Second-order bounds on the quadrupole moment Θ_xx of H₂CNF

H₂CNF has a symmetric H₂C–N unit in the yz plane, with z pointing from C to N, and F turned about z by τ from the +y side. It has C–H = 1.10 Å, C–N = 1.27 Å, N–F = 1.39 Å, ∠HCN = 119°, ∠CNF = 109° and τ = 0°. Ĥ is the Coulomb Hamiltonian of 14 electrons (10 more are frozen) in 10 orbitals: 6a′² 7a′² 8a′² 1a″² 9a′² 10a′² 2a″² of Hartree–Fock (RHF) in cc-pVDZ, and the lowest 3 of the 5 virtual combinations closest to the STO-3G space. Its rounded integrals define a finite-basis problem, not the continuum one. Energies are in Eh, with totals counted from E(RHF) = −192.831 Eh. The Fock levels are 6a′ −0.857 (33% on C), 7a′ −0.720 (41% on F), 8a′ −0.706 (38% on F), 1a″ −0.684 (82% on F), 9a′ −0.597 (46% on F), 10a′ −0.491 (64% on N), 2a″ −0.459 (43% on N), 3a″ 0.220 (56% on C), 11a′ 0.356 (50% on N) and 12a′ 0.541 (55% on H). Percentages are uncertified weights of orbitals on sets of like atoms and, below, of vectors in excitations i → a of the RHF determinant (only the largest are listed).

ψ is the lowest of 2528 ¹A′ states (in Cs), and A is the quadrupole moment Θ_xx, ½Σq(3x² − r²) over all charges q, about the centre of nuclear charge (in ea₀²). Operators are projected on these states. Enclose ⟨A⟩ in ψ with a width quadratic in the error of the trial states φ: the normalized Møller–Plesset wavefunctions through a given order. A sharp floor under the second level may be used. Bounds are rounded outwards. Widths are taken from the printed bounds; other table entries, intermediate steps and diagnostics use unrounded values.

As exceptions, shares of the width and ratios quoted in the text come from the printed numbers. The bound s on the sine of φ's angle to ψ is rounded up.

The one-electron matrix of A has the rounded eigenvalues −0.49, 1.1, 1.13, 1.5, 1.62, 2.49, 2.6, 3.13, 4.18, 7.65, and the nuclei and frozen electrons add −33.57. Filling the unrounded ones from either end with 7 pairs gives A₋ = −13.7 ≤ A ≤ A₊ = 12.8. The second ¹A′ level (67% 10a′ → 11a′), rounded down, is β = 0.320. A verified Cholesky factorization of Ĥ − β plus a rank-one term proves that only ψ lies below it (this step needs the whole matrix, and is not timed below). Let E and a be the means in φ, r = (Ĥ − E)φ, σ = ‖r‖ and f = (A − a)φ. By Temple and Eckart, the sine of φ's angle to ψ is at most s = σ/√(σ² + (β − E)²).

For x ⊥ φ, subtracting [Ĥ, |x⟩⟨φ| − |φ⟩⟨x|] from A leaves ⟨A⟩ unchanged since ψ is an eigenstate (the hypervirial theorem). In φ, the mean becomes a′ = a − 2⟨r, x⟩ and the spread ρ = ‖f − Kx‖, where K is Ĥ − E projected off φ. Splitting ψ along and across φ then puts ⟨A⟩ between a′ ∓ 2sρ + s²(A∓ − a′ ∓ 2σ‖x‖), and solving Kx ≈ f removes the term linear in s.

Order 4 has E = −0.0760 and σ = 0.01450, so s = 0.01450/√(0.01450² + 0.3960²) ≈ 0.0366. It has a = −0.9096, ‖f‖ = 3.323 and ⟨r, f⟩ = −0.00269. On f, K has mean 0.90023 and root mean square 0.92739, so the best multiple is x = (0.90023/0.92739²) f = 1.05 f, with ρ = 3.323×√(1 − (0.90023/0.92739)²) ≈ 0.798. With x minimizing ρ among m vectors f, Kf, …:
m | ms | ρ | ‖x‖ | a′ | 2sρ | lower | upper
0 | – | 3.32 | 0 | −0.9096 | 0.243 | −1.17 | −0.64
1 | 25 | 0.798 | 3.48 | −0.9040 | 0.0584 | −0.98 | −0.82
2 | 65 | 0.361 | 3.85 | −0.9043 | 0.0264 | −0.948 | −0.859
4 | 110 | 0.172 | 3.98 | −0.9038 | 0.0126 | −0.934 | −0.872
8 | 180 | 0.0310 | 4.04 | −0.9034 | 0.00227 | −0.923 | −0.882
16 | 280 | 0.000934 | 4.04 | −0.9034 | 6.84×10⁻⁵ | −0.921 | −0.884
32 | 480 | 1.17×10⁻⁶ | 4.04 | −0.9034 | 8.57×10⁻⁸ | −0.921 | −0.884

At m = 8 the bounds are −0.9034 − 0.00227 − 0.00134×(12.80 + 0.12) and −0.9034 + 0.00227 + 0.00134×(13.70 + 0.12). The two terms in ρ are then 11% of the width, against 92% at m = 0. The last x is 16% 9a′ → 11a′, 14% 6a′ → 12a′ and 14% 9a′ → 12a′, and its largest contributions to a′ − a are 0.0041 (2a″² → 3a″²), −0.0016 (6a′ → 11a′) and 0.0014 (6a′ → 12a′).

Diagonalization gives −0.9033, from which these errors are counted. Each row uses the first m within 15% of its best width, and the last column divides its width by 0.0785, the distance from RHF's −0.9818 to the uncertified true −0.9033 (A₋ or A₊ marks a bound no better than that):
φ | dimension | σ | s | error of a | of the last a′ | width at m = 0 | m used | lower | upper | relative width
RHF | 1 | 0.306 | 0.692 | −0.078 | −0.089 | 23 | 2 | −10 | 8 | 230
order 1 | 136 | 0.114 | 0.285 | −0.050 | −0.016 | 6.0 | 4 | −2.2 | 0.4 | 33
order 2 | 1528 | 0.0539 | 0.136 | −0.036 | −0.0031 | 2.4 | 8 | −1.16 | −0.63 | 6.8
order 3 | 2528 | 0.0273 | 0.0690 | −0.016 | −0.00061 | 1.2 | 8 | −0.98 | −0.83 | 1.9
order 4 | 2528 | 0.0145 | 0.0366 | −0.0063 | −0.00012 | 0.53 | 8 | −0.923 | −0.882 | 0.52
order 6 | 2528 | 0.00667 | 0.0169 | 0.00015 | −3.7×10⁻⁶ | 0.24 | 16 | −0.9070 | −0.8993 | 0.098
order 8 | 2528 | 0.00673 | 0.0170 | 0.00041 | −9.7×10⁻⁷ | 0.24 | 16 | −0.9071 | −0.8992 | 0.10

From order 1 to order 6, s falls 17-fold, the plain width 25-fold and the corrected one 340-fold. The RHF value, −0.98179, is first excluded by order 3, and order 6 proves that correlation in this space raises ⟨A⟩ by 0.0747 to 0.0825 ea₀². ⟨A⟩ is negative, as order 2 is the first to prove. Of the uncertified shift, 0.0785, changes of occupation (chiefly 8a′ −0.016, 2a″ −0.077, 3a″ +0.089, 11a′ +0.037 and 12a′ +0.014) supply 0.0544. The other 0.0241 is off-diagonal, A_pq times the density matrix, with its largest terms from 6a′–11a′ (2×0.822×(−0.0239) ≈ −0.039), 2a″–3a″ (2×0.416×0.0422 ≈ 0.035) and 1a″–2a″ (2×0.799×0.0202 ≈ 0.032).

Changing N–F from 1.39 Å, with new orbitals, order 6 gives:
N–F | RHF | range | s | m | ρ | a′ | lower | upper
1.20 Å | −0.837 | [−12.9, 14.3] | 0.0071 | 16 | 0.0010 | −0.7071 | −0.7078 | −0.7063
1.60 Å | −1.135 | [−14.1, 13.2] | 0.054 | 16 | 0.0031 | −1.141 | −1.180 | −1.099
1.90 Å | −1.234 | [−14.8, 14.2] | 0.23 | 8 | 0.10 | −1.4 | −2.2 | −0.6
2.20 Å | −1.146 | [−16.2, 15.2] | 0.59 | 4 | 0.48 | −2 | −8 | 5

So ⟨A⟩ falls at each step up to 1.60 Å.